# Anderson's bound from overlapping clusters, with boundary terms: two Si–H σ bonds and one lone pair of chlorosilane

Chlorosilane (ClH₃Si, SMILES Cl[SiH3]). Bond lengths in Å: Si–H4, Si–H5 1.46. We keep 6 electrons in 5 atom-centred combinations of RHF/6-31G orbitals, and freeze the other 28. They are 1 = sp(Si→H4), 2 = s(H4), 3 = sp(Si→H5), 4 = s(H5), 5 = p(Cl). Only the Coulomb integrals (pp|qq) and the larger exchange integrals (pq|pq) are kept, and the mean field of the others is included in h. Off-diagonal elements of h that are smaller than 30 millihartree are dropped.

H = Σ h_pq E_pq + ½ Σ (pq|rs) (E_pq E_rs − δ_qr E_ps), where E_pq = a†_p↑ a_q↑ + a†_p↓ a_q↓. It is defined by these rounded integrals, in units of 10 millihartree, with h_pq = h_qp and (pq|rs) = (qp|rs) = (rs|pq). Any others are zero.
h11 = −183, h22 = −179, h33 = −181, h44 = −178, h55 = −180, h12 = −30, h13 = −5, h14 = −4, h15 = 8, h23 = −4, h25 = −3, h34 = −30, h35 = −4
(11|11) = 47, (11|22) = 39, (11|33) = 39, (11|44) = 28, (11|55) = 23, (22|22) = 81, (22|33) = 28, (22|44) = 21, (22|55) = 18, (33|33) = 47, (33|44) = 39, (33|55) = 23, (44|44) = 80, (44|55) = 18, (55|55) = 53
(13|13) = 5

Proved bounds are rounded outwards, and the gaps between them come from the printed numbers. Means, estimates and other approximate numbers below are rounded one at a time, so a list of them can miss its exact total in the last digit, and one that shows as zero may just be small. The bounds and gains that are used to compare choices come from unrounded coefficients, so a proof with rounded ones can differ from them. Choices that are combined are tuned again together, so their gains do not simply add.

The aim is to bound the lowest energy E of 6 electrons from below. If H is a sum of terms H_c on small clusters, and each has the lowest level e_c, then every H_c − e_c is a sum of squares, and E ≥ Σ e_c. Let z1 = E_11 − 1 be the excess of electrons in orbital 1, S1 its spin, T12 = E_12 + E_21 a hop and P12 = (E_12² + E_21²)/2 a pair hop, and so on.

## A trial state

For an upper bound use a Gutzwiller state ψ. Start from the determinant with these molecular orbitals, given as unnormalized combinations of orbitals 1 to 5:
two electrons in each of (38, 50, 2, −1, 0), (2, −1, 37, 50, 0) and (−4, 3, 2, −1, 50)
Expand it in occupations of the original orbitals, and multiply each term by g_p for every doubly occupied p, with g = (1, 0.65, 1, 0.65, 0.75).
Summing exactly over its determinants gives ⟨z⟩ ≈ (−0.03, 0.06, −0.06, 0.07, 0.97) and E ≤ −773.23.

## Making H short-ranged

Choose a few clusters so that every hop and exchange integral lies in one, preferring those whose couplings are strong and share an orbital: A = {1, 2, 3, 4} and B = {1, 2, 3, 5}. We allow at most three clusters of four orbitals, and stop sooner if an extra one would add little in that respect.
In terms of the z, H has the constant −627.5, the linear terms −33 z1 − 32.5 z2 − 31 z3 − 32 z4 − 71.5 z5, and the repulsion ½ Σ J_pq z_p z_q, with J_pq = (pp|qq) − ½ (pq|pq) for p ≠ q and J_pp = (pp|pp). An exchange integral also contributes (pq|pq)(P_pq − 2 S_p·S_q). The repulsion reaches beyond the clusters, so split it into a part that fits inside them and a long-ranged part W(z) that is a sum of squares when the charges add up to zero. The more is kept inside, the less is lost with W. Tuned numerically for clusters that share each term equally, and rounded, the part inside is
6.5 z1² + 29.5 z2² − 0.1 z3² + 9.4 z4² + 34 z5² + 11.1 z1 z2 + 1.4 z1 z3 − 14.4 z1 z4 + 13.6 z1 z5 − 0.9 z2 z3 − 15.2 z2 z4 + 14.6 z2 z5 − 15.1 z3 z4 + 12.2 z3 z5
Exact elimination shows that the rest, W, is nonnegative for charges that add up to zero. So W(z − m) ≥ 0 for m = (0, 0, −0.1, 0.1, 1), which is near ⟨z⟩ and has the same sum as z. Dropping that square leaves W(z) − W(z − m), which has at most a constant and terms that are linear in z. Since Σ z = 1, we can also take a tuned chemical potential μ = 5.4 from every linear term and put it in the constant, which matters because the number of electrons in a cluster is not fixed. Then
H ≥ −615.321 − 28.27 z1 − 33.77 z2 − 24.91 z3 − 18.69 z4 − 91.18 z5 + 6.5 z1² + 29.5 z2² − 0.1 z3² + 9.4 z4² + 34 z5² + 11.1 z1 z2 + 1.4 z1 z3 − 14.4 z1 z4 + 13.6 z1 z5 − 0.9 z2 z3 − 15.2 z2 z4 + 14.6 z2 z5 − 15.1 z3 z4 + 12.2 z3 z5 − 30 T12 − 5 T13 − 10 S1·S3 + 5 P13 − 4 T14 + 8 T15 − 4 T23 − 3 T25 − 30 T34 − 4 T35

## Equal shares

Divide each term about equally among the clusters that contain it:
HA = −14.1 z1 − 16.9 z2 − 12.5 z3 − 18.69 z4 + 3.3 z1² + 14.8 z2² − 0.1 z3² + 9.4 z4² + 5.5 z1 z2 − 15 T12 + 0.7 z1 z3 − 2.5 T13 − 5 S1·S3 + 2.5 P13 − 14.4 z1 z4 − 4 T14 − 0.5 z2 z3 − 2 T23 − 15.2 z2 z4 − 15.1 z3 z4 − 30 T34
HB = −14.17 z1 − 16.87 z2 − 12.41 z3 − 91.18 z5 + 3.2 z1² + 14.7 z2² + 34 z5² + 5.6 z1 z2 − 15 T12 + 0.7 z1 z3 − 2.5 T13 − 5 S1·S3 + 2.5 P13 + 13.6 z1 z5 + 8 T15 − 0.4 z2 z3 − 2 T23 + 14.6 z2 z5 − 3 T25 + 12.2 z3 z5 − 4 T35

| cluster | lowest level, rounded down, with its three best numbers of electrons |
| --- | --- |
| A | −73.97 with 4 (singlet); −73.9 with 5 (doublet); −73.81 with 7 (doublet) |
| B | −84.76 with 4 (singlet); −84.72 with 5 (doublet); −84.62 with 6 (singlet) |

So E ≥ −615.321 − 73.97 − 84.76 = −774.051.

## Where the clusters disagree

The bound can be low because we dropped a square, or because the separate ground states of the clusters fail to fit together into one state of all the electrons. To fit, they must at least agree about the orbitals that they share. We compare seven types of operator on those orbitals: charges, squared charges, products of charges, hops, spin couplings, pair hops and hops times charges, by which we mean (z_p + z_q) T_pq. Here are the means in those ground states, for up to three operators of each type, on which they differ most.

| operator | in each cluster | in ψ |
| --- | --- | --- |
| z2 | 0.07 in A, 0.02 in B | 0.06 |
| z3 | −0.07 in A, −0.94 in B | −0.06 |
| z3² | 0.41 in A, 0.94 in B | 0.40 |
| T12 | 1.95 in A, 1.89 in B | 1.92 |
| S1·S2 | −0.45 in A, −0.42 in B | −0.44 |
| (z1 + z2) T12 | 0.00 in A, −0.03 in B | 0.03 |
| T13 | 0.12 in A, 0.41 in B | 0.13 |
| (z1 + z3) T13 | 0.00 in A, −0.26 in B | −0.01 |
| z2 z3 | 0.00 in A, −0.03 in B | 0.00 |
| T23 | −0.07 in A, 0.45 in B | 0.02 |
| (z2 + z3) T23 | 0.01 in A, −0.20 in B | 0.02 |

Adding x times an operator to one cluster and taking it from another leaves the sum unchanged. To first order it raises the bound by x times the difference of the means, so it should be added where its mean is larger. But that holds only until another level of a cluster becomes its lowest, which can be almost at once, as tuning μ tends to leave two levels nearly tied. So the means are only a guide. Even operators that aren't in H can be moved.

Here is the bound when some types of operator may be moved in the best way, with μ and the split of the repulsion tuned again each time (computed, not proved). With exactly equal shares it is about −773.91, and all the types together would give about −773.35. To find which of them matter, add them one at a time, best first. Stop at four, or once all the rest would gain less than 1 millihartree or 8% of the remaining gap to the upper bound. Besides rounding, two things can make a proof fall short of these bounds: its tuning favours small coefficients, and leaves W a safety margin.

Alone: charges, −773.54; squared charges, −773.85; products of charges, −773.89; hops, −773.42; spin couplings, −773.83; pair hops, −773.90; hops times charges, −773.83. Take the hops.

## A second bound

Tuned again for that choice, and rounded, the part inside is
12.3 z1² + 35.1 z2² + 11.3 z4² + 37 z5² + 22.5 z1 z2 + 1.9 z1 z3 − 11.6 z1 z4 + 22.5 z1 z5 − 0.9 z2 z3 − 13 z2 z4 + 23.2 z2 z5 − 13.1 z3 z4 + 10.1 z3 z5
Exact elimination shows that the new W is also nonnegative for charges that add up to zero. With the same m, and μ = 2.2,
H ≥ −615.311 − 34.2 z1 − 39.39 z2 − 19.79 z3 − 15.67 z4 − 94.19 z5 + 12.3 z1² + 35.1 z2² + 11.3 z4² + 37 z5² + 22.5 z1 z2 + 1.9 z1 z3 − 11.6 z1 z4 + 22.5 z1 z5 − 0.9 z2 z3 − 13 z2 z4 + 23.2 z2 z5 − 13.1 z3 z4 + 10.1 z3 z5 − 30 T12 − 5 T13 − 10 S1·S3 + 5 P13 − 4 T14 + 8 T15 − 4 T23 − 3 T25 − 30 T34 − 4 T35

Letting the hops move, and rounding, gives
HA = −17.1 z1 − 19.7 z2 − 9.9 z3 − 15.67 z4 + 6.2 z1² + 17.6 z2² + 11.3 z4² + 11.3 z1 z2 − 14.7 T12 + 0.9 z1 z3 − 3.4 T13 − 5 S1·S3 + 2.5 P13 − 11.6 z1 z4 − 4 T14 − 0.5 z2 z3 − 4.2 T23 − 13 z2 z4 − 13.1 z3 z4 − 30 T34
HB = −17.1 z1 − 19.69 z2 − 9.89 z3 − 94.19 z5 + 6.1 z1² + 17.5 z2² + 37 z5² + 11.2 z1 z2 − 15.3 T12 + z1 z3 − 1.6 T13 − 5 S1·S3 + 2.5 P13 + 22.5 z1 z5 + 8 T15 − 0.4 z2 z3 + 0.2 T23 + 23.2 z2 z5 − 3 T25 + 10.1 z3 z5 − 4 T35

| cluster | lowest level, rounded down, with its three best numbers of electrons |
| --- | --- |
| A | −73.43 with 4 (singlet); −73.37 with 5 (doublet); −66.2 with 6 (singlet) |
| B | −84.83 with 4 (singlet); −84.82 with 5 (doublet); −84.78 with 6 (singlet) |

So E ≥ −615.311 − 73.43 − 84.83 = −773.571.

The lower bound is at most 0.35 below the upper bound. Evaluating each nonnegative part in ψ shows where that slack lies.

| part | slack |
| --- | --- |
| the dropped square W(z − m) | 0.08 |
| cluster A, above its lowest level | 0.12 |
| cluster B, above its lowest level | 0.13 |
| rounding of the total and of the rows above | 0.02 |

## Result

So, rounding outwards, −773.58 ≤ E ≤ −773.23 is proved for this Hamiltonian. The window is 0.35 wide (about 3.5 millihartree). Diagonalizing in floating point gives E ≈ −773.35, which isn't part of the proof.

# The same method for two Si–H σ bonds and one lone pair of chlorosilane with its Si–H3, Si–H4 and Si–H5 bonds stretched to 1.65 Å

Chlorosilane (ClH₃Si, SMILES Cl[SiH3]), with its Si–H3, Si–H4 and Si–H5 bonds stretched from 1.46 to 1.65 Å. We keep 6 electrons in 5 atom-centred combinations of RHF/6-31G orbitals, and freeze the other 28. They are 1 = sp(Si→H4), 2 = s(H4), 3 = sp(Si→H5), 4 = s(H5), 5 = p(Cl). Only the Coulomb integrals (pp|qq) and the larger exchange integrals (pq|pq) are kept, and the mean field of the others is included in h. Off-diagonal elements of h that are smaller than 30 millihartree are dropped.

H = Σ h_pq E_pq + ½ Σ (pq|rs) (E_pq E_rs − δ_qr E_ps), where E_pq = a†_p↑ a_q↑ + a†_p↓ a_q↓. It is defined by these rounded integrals, in units of 10 millihartree, with h_pq = h_qp and (pq|rs) = (qp|rs) = (rs|pq). Any others are zero.
h11 = −181, h22 = −169, h33 = −180, h44 = −168, h55 = −180, h12 = −24, h13 = −7, h15 = 7, h25 = −3, h34 = −24, h35 = −4
(11|11) = 48, (11|22) = 36, (11|33) = 38, (11|44) = 26, (11|55) = 23, (22|22) = 76, (22|33) = 26, (22|44) = 19, (22|55) = 18, (33|33) = 48, (33|44) = 36, (33|55) = 23, (44|44) = 76, (44|55) = 17, (55|55) = 53
(13|13) = 4

The aim is to bound the lowest energy E of 6 electrons from below.

## A trial state

For an upper bound use a Gutzwiller state ψ. Start from the determinant with these molecular orbitals, given as unnormalized combinations of orbitals 1 to 5:
two electrons in each of (38, 50, 3, −2, −1), (3, −2, 36, 50, 0) and (−4, 4, 1, −1, 50)
Expand it in occupations of the original orbitals, and multiply each term by g_p for every doubly occupied p, with g = (1, 0.6, 1, 0.6, 0.75).
Summing exactly over its determinants gives ⟨z⟩ ≈ (0.00, 0.03, −0.05, 0.06, 0.96) and E ≤ −740.35.

## Making H short-ranged

Choose a few clusters so that every hop and exchange integral lies in one, preferring those whose couplings are strong and share an orbital: A = {1, 2, 3, 5} and B = {1, 3, 4, 5}. We allow at most three clusters of four orbitals, and stop sooner if an extra one would add little in that respect.
In terms of the z, H has the constant −618, the linear terms −36 z1 − 32 z2 − 35 z3 − 32 z4 − 72.5 z5, and the repulsion ½ Σ J_pq z_p z_q, with J_pq = (pp|qq) − ½ (pq|pq) for p ≠ q and J_pp = (pp|pp). An exchange integral also contributes (pq|pq)(P_pq − 2 S_p·S_q). The repulsion reaches beyond the clusters, so split it into a part that fits inside them and a long-ranged part W(z) that is a sum of squares when the charges add up to zero. Tuned numerically for clusters that share each term equally, and rounded, the part inside is
0.6 z1² + 31.3 z2² + 0.2 z3² + 25.7 z4² + 25.7 z5² + 5.9 z1 z2 − 11.1 z1 z3 − 9.7 z1 z4 − 1.2 z1 z5 − 4.4 z2 z3 + 10.5 z2 z5 − 1.5 z3 z5 + 3.9 z4 z5
Exact elimination shows that the rest, W, is nonnegative for charges that add up to zero. So W(z − m) ≥ 0 for m = (0, 0, −0.1, 0.1, 1), which is near ⟨z⟩ and has the same sum as z. Dropping that square leaves W(z) − W(z − m), which has at most a constant and terms that are linear in z. Since Σ z = 1, we can also take a tuned chemical potential μ = −13.1 from every linear term and put it in the constant, which matters because the number of electrons in a cluster is not fixed. Then
H ≥ −630.761 + 0.16 z1 − 12.54 z2 + 1.44 z3 − 6.94 z4 − 58.94 z5 + 0.6 z1² + 31.3 z2² + 0.2 z3² + 25.7 z4² + 25.7 z5² + 5.9 z1 z2 − 11.1 z1 z3 − 9.7 z1 z4 − 1.2 z1 z5 − 4.4 z2 z3 + 10.5 z2 z5 − 1.5 z3 z5 + 3.9 z4 z5 − 24 T12 − 7 T13 − 8 S1·S3 + 4 P13 + 7 T15 − 3 T25 − 24 T34 − 4 T35

## Equal shares

Divide each term about equally among the clusters that contain it:
HA = 0.1 z1 − 12.54 z2 + 0.7 z3 − 29.5 z5 + 0.3 z1² + 31.3 z2² + 0.1 z3² + 12.8 z5² + 5.9 z1 z2 − 24 T12 − 5.5 z1 z3 − 3.5 T13 − 4 S1·S3 + 2 P13 − 0.6 z1 z5 + 3.5 T15 − 4.4 z2 z3 + 10.5 z2 z5 − 3 T25 − 0.8 z3 z5 − 2 T35
HB = 0.06 z1 + 0.74 z3 − 6.94 z4 − 29.44 z5 + 0.3 z1² + 0.1 z3² + 25.7 z4² + 12.9 z5² − 5.6 z1 z3 − 3.5 T13 − 4 S1·S3 + 2 P13 − 9.7 z1 z4 − 0.6 z1 z5 + 3.5 T15 − 24 T34 − 0.7 z3 z5 − 2 T35 + 3.9 z4 z5

| cluster | lowest level, rounded down, with its three best numbers of electrons |
| --- | --- |
| A | −55.18 with 4 (singlet); −55.23 with 5 (doublet); −55.32 with 6 (singlet) |
| B | −54.63 with 4 (singlet); −54.66 with 5 (doublet); −54.66 with 6 (singlet) |

So E ≥ −630.761 − 55.32 − 54.66 = −740.741.

## Where the clusters disagree

The bound can be low because we dropped a square, or because the separate ground states of the clusters fail to fit together into one state of all the electrons. Here are the means in those ground states, for up to three operators of each type, on which they differ most.

| operator | in each cluster | in ψ |
| --- | --- | --- |
| z1 | 0.03 in A, 0.97 in B | 0.00 |
| z3 | 0.98 in A, −0.07 in B | −0.05 |
| z5 | 0.96 in A, 0.99 in B | 0.96 |
| z1² | 0.39 in A, 0.97 in B | 0.39 |
| z3² | 0.98 in A, 0.39 in B | 0.38 |
| z5² | 0.96 in A, 0.99 in B | 0.96 |
| z1 z3 | 0.01 in A, −0.09 in B | −0.01 |
| T13 | 0.29 in A, 0.33 in B | 0.23 |
| z1 z5 | 0.01 in A, 0.97 in B | −0.02 |
| T15 | −0.37 in A, −0.03 in B | −0.38 |
| (z1 + z5) T15 | −0.23 in A, −0.03 in B | −0.23 |
| z3 z5 | 0.94 in A, −0.07 in B | −0.05 |
| T35 | 0.06 in A, 0.17 in B | 0.12 |
| (z3 + z5) T35 | 0.06 in A, 0.10 in B | 0.06 |

Here is the bound when some types of operator may be moved in the best way, with μ and the split of the repulsion tuned again each time (computed, not proved). With exactly equal shares it is about −740.60, and all the types together would give about −740.47.

Alone: charges, −740.56; squared charges, −740.56; products of charges, −740.56; hops, −740.51; spin couplings, −740.55; pair hops, −740.60; hops times charges, −740.54. Take the hops.

## A second bound

Tuned again for that choice, and rounded, the part inside is
0.5 z1² + 28.8 z2² + 0.3 z3² + 28.1 z4² + 19.3 z5² + 3.4 z1 z2 − 11.1 z1 z3 − 7.3 z1 z4 − 7.6 z1 z5 − 6.9 z2 z3 + 1.6 z2 z5 + 2.5 z3 z4 − 7.9 z3 z5
Exact elimination shows that the new W is also nonnegative for charges that add up to zero. With the same m, and μ = −13.5,
H ≥ −637.311 + 6.72 z1 − 3.49 z2 + 8.01 z3 − 2.87 z4 − 45.99 z5 + 0.5 z1² + 28.8 z2² + 0.3 z3² + 28.1 z4² + 19.3 z5² + 3.4 z1 z2 − 11.1 z1 z3 − 7.3 z1 z4 − 7.6 z1 z5 − 6.9 z2 z3 + 1.6 z2 z5 + 2.5 z3 z4 − 7.9 z3 z5 − 24 T12 − 7 T13 − 8 S1·S3 + 4 P13 + 7 T15 − 3 T25 − 24 T34 − 4 T35

Letting the hops move, and rounding, gives
HA = 3.4 z1 − 3.49 z2 + 4 z3 − 23 z5 + 0.3 z1² + 28.8 z2² + 0.1 z3² + 9.7 z5² + 3.4 z1 z2 − 24 T12 − 5.5 z1 z3 − 3.6 T13 − 4 S1·S3 + 2 P13 − 3.8 z1 z5 + 4.3 T15 − 6.9 z2 z3 + 1.6 z2 z5 − 3 T25 − 4 z3 z5 − 1.2 T35
HB = 3.32 z1 + 4.01 z3 − 2.87 z4 − 22.99 z5 + 0.2 z1² + 0.2 z3² + 28.1 z4² + 9.6 z5² − 5.6 z1 z3 − 3.4 T13 − 4 S1·S3 + 2 P13 − 7.3 z1 z4 − 3.8 z1 z5 + 2.7 T15 + 2.5 z3 z4 − 24 T34 − 3.9 z3 z5 − 2.8 T35

| cluster | lowest level, rounded down, with its three best numbers of electrons |
| --- | --- |
| A | −51.95 with 4 (singlet); −51.96 with 5 (doublet); −52.06 with 6 (singlet) |
| B | −51.32 with 4 (singlet); −51.29 with 5 (doublet); −51.39 with 6 (singlet) |

So E ≥ −637.311 − 52.06 − 51.39 = −740.761.

After rounding, that is no better than the first bound, so go back to the equal shares.

The lower bound is at most 0.40 below the upper bound.

| part | slack |
| --- | --- |
| the dropped square W(z − m) | 0.04 |
| cluster A, above its lowest level | 0.22 |
| cluster B, above its lowest level | 0.13 |
| rounding of the total and of the rows above | 0.01 |

## Result

So, rounding outwards, −740.75 ≤ E ≤ −740.35 is proved for this Hamiltonian. The window is 0.40 wide (about 4.0 millihartree). Diagonalizing in floating point gives E ≈ −740.47, which isn't part of the proof.

# The same method for two Si–H σ bonds and one lone pair of chlorosilane with its Si–H3, Si–H4 and Si–H5 bonds stretched to 2.30 Å

Chlorosilane (ClH₃Si, SMILES Cl[SiH3]), with its Si–H3, Si–H4 and Si–H5 bonds stretched from 1.46 to 2.30 Å. We keep 6 electrons in 5 atom-centred combinations of RHF/6-31G orbitals, and freeze the other 28. They are 1 = sp(Si→H4), 2 = s(H4), 3 = sp(Si→H5), 4 = s(H5), 5 = p(Cl). Only the Coulomb integrals (pp|qq) and the larger exchange integrals (pq|pq) are kept, and the mean field of the others is included in h. Off-diagonal elements of h that are smaller than 30 millihartree are dropped.

H = Σ h_pq E_pq + ½ Σ (pq|rs) (E_pq E_rs − δ_qr E_ps), where E_pq = a†_p↑ a_q↑ + a†_p↓ a_q↓. It is defined by these rounded integrals, in units of 10 millihartree, with h_pq = h_qp and (pq|rs) = (qp|rs) = (rs|pq). Any others are zero.
h11 = −170, h22 = −146, h33 = −169, h44 = −145, h55 = −177, h12 = −12, h13 = −8, h15 = 6, h34 = −12, h35 = −4
(11|11) = 45, (11|22) = 29, (11|33) = 34, (11|44) = 20, (11|55) = 22, (22|22) = 65, (22|33) = 20, (22|44) = 14, (22|55) = 15, (33|33) = 45, (33|44) = 29, (33|55) = 22, (44|44) = 65, (44|55) = 15, (55|55) = 53
(13|13) = 3

The aim is to bound the lowest energy E of 6 electrons from below.

## A trial state

For an upper bound use a Gutzwiller state ψ. Start from the determinant with these molecular orbitals, given as unnormalized combinations of orbitals 1 to 5:
two electrons in each of (30, 50, 5, −3, −1), (6, −4, 31, 50, 1) and (−3, 4, 2, −2, 50)
Expand it in occupations of the original orbitals, and multiply each term by g_p for every doubly occupied p, with g = (1, 0.35, 1, 0.35, 0.7).
Summing exactly over its determinants gives ⟨z⟩ ≈ (0.02, 0.01, 0.01, −0.02, 0.97) and E ≤ −670.43.

## Making H short-ranged

Choose a few clusters so that every hop and exchange integral lies in one, preferring those whose couplings are strong and share an orbital: A = {1, 2, 3, 5} and B = {1, 3, 4, 5}. We allow at most three clusters of four orbitals, and stop sooner if an extra one would add little in that respect.
In terms of the z, H has the constant −588.5, the linear terms −44 z1 − 35.5 z2 − 43 z3 − 34.5 z4 − 76.5 z5, and the repulsion ½ Σ J_pq z_p z_q, with J_pq = (pp|qq) − ½ (pq|pq) for p ≠ q and J_pp = (pp|pp). An exchange integral also contributes (pq|pq)(P_pq − 2 S_p·S_q). The repulsion reaches beyond the clusters, so split it into a part that fits inside them and a long-ranged part W(z) that is a sum of squares when the charges add up to zero. Tuned numerically for clusters that share each term equally, and rounded, the part inside is
1.6 z1² + 26 z2² + 1.4 z3² + 25 z4² + 23.8 z5² + 1.6 z1 z2 − 9.5 z1 z3 − 8.4 z1 z4 − 1.6 z1 z5 − 7.6 z2 z3 + 5.8 z2 z5 + 0.4 z3 z4 − 1.8 z3 z5 + 4.8 z4 z5
Exact elimination shows that the rest, W, is nonnegative for charges that add up to zero. So W(z − m) ≥ 0 for m = (0, 0, 0, 0, 1), which is near ⟨z⟩ and has the same sum as z. Dropping that square leaves W(z) − W(z − m), which has at most a constant and terms that are linear in z. Since Σ z = 1, we can also take a tuned chemical potential μ = −20.6 from every linear term and put it in the constant, which matters because the number of electrons in a cluster is not fixed. Then
H ≥ −611.8 + 0.2 z1 − 5.7 z2 + 1.4 z3 − 3.7 z4 − 50.5 z5 + 1.6 z1² + 26 z2² + 1.4 z3² + 25 z4² + 23.8 z5² + 1.6 z1 z2 − 9.5 z1 z3 − 8.4 z1 z4 − 1.6 z1 z5 − 7.6 z2 z3 + 5.8 z2 z5 + 0.4 z3 z4 − 1.8 z3 z5 + 4.8 z4 z5 − 12 T12 − 8 T13 − 6 S1·S3 + 3 P13 + 6 T15 − 12 T34 − 4 T35

## Equal shares

Divide each term about equally among the clusters that contain it:
HA = 0.1 z1 − 5.7 z2 + 0.7 z3 − 25.3 z5 + 0.8 z1² + 26 z2² + 0.7 z3² + 11.9 z5² + 1.6 z1 z2 − 12 T12 − 4.8 z1 z3 − 4 T13 − 3 S1·S3 + 1.5 P13 − 0.8 z1 z5 + 3 T15 − 7.6 z2 z3 + 5.8 z2 z5 − 0.9 z3 z5 − 2 T35
HB = 0.1 z1 + 0.7 z3 − 3.7 z4 − 25.2 z5 + 0.8 z1² + 0.7 z3² + 25 z4² + 11.9 z5² − 4.7 z1 z3 − 4 T13 − 3 S1·S3 + 1.5 P13 − 8.4 z1 z4 − 0.8 z1 z5 + 3 T15 + 0.4 z3 z4 − 12 T34 − 0.9 z3 z5 − 2 T35 + 4.8 z4 z5

| cluster | lowest level, rounded down, with its three best numbers of electrons |
| --- | --- |
| A | −29.52 with 4 (singlet); −29.5 with 5 (doublet); −29.49 with 6 (singlet) |
| B | −29.53 with 4 (singlet); −29.52 with 5 (doublet); −29.5 with 6 (singlet) |

So E ≥ −611.8 − 29.52 − 29.53 = −670.85.

## Where the clusters disagree

The bound can be low because we dropped a square, or because the separate ground states of the clusters fail to fit together into one state of all the electrons. Here are the means in those ground states, for up to three operators of each type, on which they differ most.

| operator | in each cluster | in ψ |
| --- | --- | --- |
| z1 | −0.04 in A, −0.78 in B | 0.02 |
| z3 | −0.83 in A, −0.04 in B | 0.01 |
| z5 | 0.94 in A, 0.91 in B | 0.97 |
| z1² | 0.34 in A, 0.79 in B | 0.30 |
| z3² | 0.84 in A, 0.34 in B | 0.29 |
| z5² | 0.94 in A, 0.91 in B | 0.97 |
| z1 z5 | −0.05 in A, −0.79 in B | 0.01 |
| T15 | −0.29 in A, −0.80 in B | −0.32 |
| S1·S5 | −0.01 in A, −0.07 in B | −0.01 |
| P15 | 0.01 in A, 0.04 in B | 0.01 |
| (z1 + z5) T15 | −0.13 in A, −0.04 in B | −0.22 |
| z3 z5 | −0.83 in A, −0.04 in B | 0.01 |
| T35 | 0.60 in A, 0.24 in B | 0.22 |
| S3·S5 | −0.04 in A, −0.01 in B | 0.00 |
| (z3 + z5) T35 | 0.02 in A, 0.08 in B | 0.14 |

Here is the bound when some types of operator may be moved in the best way, with μ and the split of the repulsion tuned again each time (computed, not proved). With exactly equal shares it is about −670.81, and all the types together would give about −670.53.

Alone: charges, −670.79; squared charges, −670.75; products of charges, −670.80; hops, −670.73; spin couplings, −670.79; pair hops, −670.81; hops times charges, −670.73. Take the hops.

Adding next: charges, −670.71; squared charges, −670.56; products of charges, −670.71; spin couplings, −670.72; pair hops, −670.73; hops times charges, −670.71. Take the squared charges.

## A second bound

Tuned again for that choice, and rounded, the part inside is
6.1 z1² + 24.9 z2² + 7.9 z3² + 26 z4² + 19 z5² + 5.1 z1 z2 + 1.6 z1 z3 − 2.8 z1 z4 − 1.8 z1 z5 − 2.1 z2 z3 + 8 z3 z4 + 1.1 z4 z5
Exact elimination shows that the new W is also nonnegative for charges that add up to zero. With the same m, and μ = −20.8,
H ≥ −616.8 + 0.6 z1 + 0.3 z2 − 0.2 z3 + 0.2 z4 − 40.7 z5 + 6.1 z1² + 24.9 z2² + 7.9 z3² + 26 z4² + 19 z5² + 5.1 z1 z2 + 1.6 z1 z3 − 2.8 z1 z4 − 1.8 z1 z5 − 2.1 z2 z3 + 8 z3 z4 + 1.1 z4 z5 − 12 T12 − 8 T13 − 6 S1·S3 + 3 P13 + 6 T15 − 12 T34 − 4 T35

Letting the hops and squared charges move, and rounding, gives
HA = 0.3 z1 + 0.3 z2 − 0.1 z3 − 20.4 z5 + 5.9 z1² + 24.9 z2² + 0.1 z3² + 15.3 z5² + 5.1 z1 z2 − 12 T12 + 0.8 z1 z3 − 3.9 T13 − 3 S1·S3 + 1.5 P13 − 0.9 z1 z5 + 3.2 T15 − 2.1 z2 z3 − 0.5 T35
HB = 0.3 z1 − 0.1 z3 + 0.2 z4 − 20.3 z5 + 0.2 z1² + 7.8 z3² + 26 z4² + 3.7 z5² + 0.8 z1 z3 − 4.1 T13 − 3 S1·S3 + 1.5 P13 − 2.8 z1 z4 − 0.9 z1 z5 + 2.8 T15 + 8 z3 z4 − 12 T34 − 3.5 T35 + 1.1 z4 z5

| cluster | lowest level, rounded down, with its three best numbers of electrons |
| --- | --- |
| A | −21.03 with 4 (singlet); −21.01 with 5 (doublet); −21.01 with 6 (singlet) |
| B | −32.81 with 4 (singlet); −32.83 with 5 (doublet); −32.82 with 6 (singlet) |

So E ≥ −616.8 − 21.03 − 32.83 = −670.66.

The lower bound is at most 0.23 below the upper bound.

| part | slack |
| --- | --- |
| the dropped square W(z − m) | 0.06 |
| cluster A, above its lowest level | 0.10 |
| cluster B, above its lowest level | 0.07 |

## Result

So −670.66 ≤ E ≤ −670.43 is proved for this Hamiltonian. The window is 0.23 wide (about 2.3 millihartree). Diagonalizing in floating point gives E ≈ −670.53, which isn't part of the proof.